Glauber dynamics of the three-state Potts model on the kagome lattice

Every site of the kagome lattice (each site has 4 neighbours) has a colour a, b or c. A configuration's weight has a factor 2 per bond with equal colours and 2 per a. At rate 1 each site is redrawn given the rest. Bound the generator's least nonzero decay rate Δ, for all large periodic systems whose sides are multiples of 6 cells.

All bounds and ranges are rounded outwards (lower limits down, upper ones up). The percentage width comes from the printed bounds.

Dobrushin's bound. A one-site difference between two coupled copies heals at rate 1. It spreads to a neighbour no faster than its influence, the total variation by which it changes that neighbour's law. So Δ ≥ 1 − Σ influence. Throughout, outside neighbours are treated as independent, even if shared or adjacent, which only adds cases. A site's law, as one neighbour (the partner) changes, with one row for each value of its odds, up to symmetry:
other neighbours | odds a:b:c without the partner | odds if the partner is a, b, c | influence
aaa | 16:1:1 | 32:1:1, 16:2:1, 16:1:2 | 32/323
abb | 4:4:1 | 8:4:1, 4:8:1, 2:2:1 | 4/13
abc | 2:1:1 | 4:1:1, 2:2:1, 2:1:2 | 4/15
aab | 8:2:1 | 16:2:1, 8:4:1, 4:1:1 | 56/247
Here 1 − (4·4/13) is −3/13, so it fails.

Pairs. Minus the generator is a sum H of projectors hₓ = 1 − (conditional average over site x), which commute unless adjacent, so H² ≥ H + Σ{h,h′} over bonds. Also {h,h′} ≥ −c(h + h′), with c the two sites' maximal correlation given the rest. The largest distinct values:
their odds without each other | joint weights | c²
4:4:1, 4:4:1 | [[16,8,2], [8,16,2], [2,2,1]] | 16/169
So the largest c equals the largest influence, and this gains nothing on Dobrushin.

Clusters. A semidefinite program shares the products in H² among the bonds and the connected sets of k sites, so that each set's Σb{h,h′} + Σah is ≥ 0 for every boundary. Then Δ ≥ 1 − Σa, summed over the sets that contain a site.
k | shapes | boundary cases | Δ ≥ (each a constant) | Δ ≥ (each a depends on the neighbours) | unknowns in the latter | seconds
2 | 1 | 55 | fails (≈ −0.23) | fails (≈ −0.015) | 30 | 0.05
3 | 2 | 441 | fails (≈ −0.047) | 0.0599 | 135 | 11
Without the positive products of non-neighbours, k = 3 gives 0.0598.

Upper bound. Δ ≤ ⟨H²⟩/⟨H⟩ for any test function. Take Σεₓuₓ, with u = 1, 0, 0 on a, b, c and ε of one sign. With dₓ = hₓuₓ, the ratio is 1 + 2Σ_bonds Re(ε*ε′)⟨dd′⟩/Σ_sites |ε|²⟨d²⟩. Each average lies between its extremes over all boundary conditions of a surrounding patch:
patch | ⟨d²⟩ | ⟨dd′⟩ | Δ ≤
7 sites (0.02 s) | 0.082 to 0.186 | −0.0411 to −0.0109 | 0.766
10 sites (0.06 s) | 0.084 to 0.18 | −0.0394 to −0.0117 | 0.740
12 sites (0.2 s) | 0.086 to 0.17 | −0.0372 to −0.0119 | 0.720
Per cell, the last is 1 + (−12·0.0119)/(3·0.17). So 0.0599 ≤ Δ ≤ 0.720, a width of 92% of the upper bound.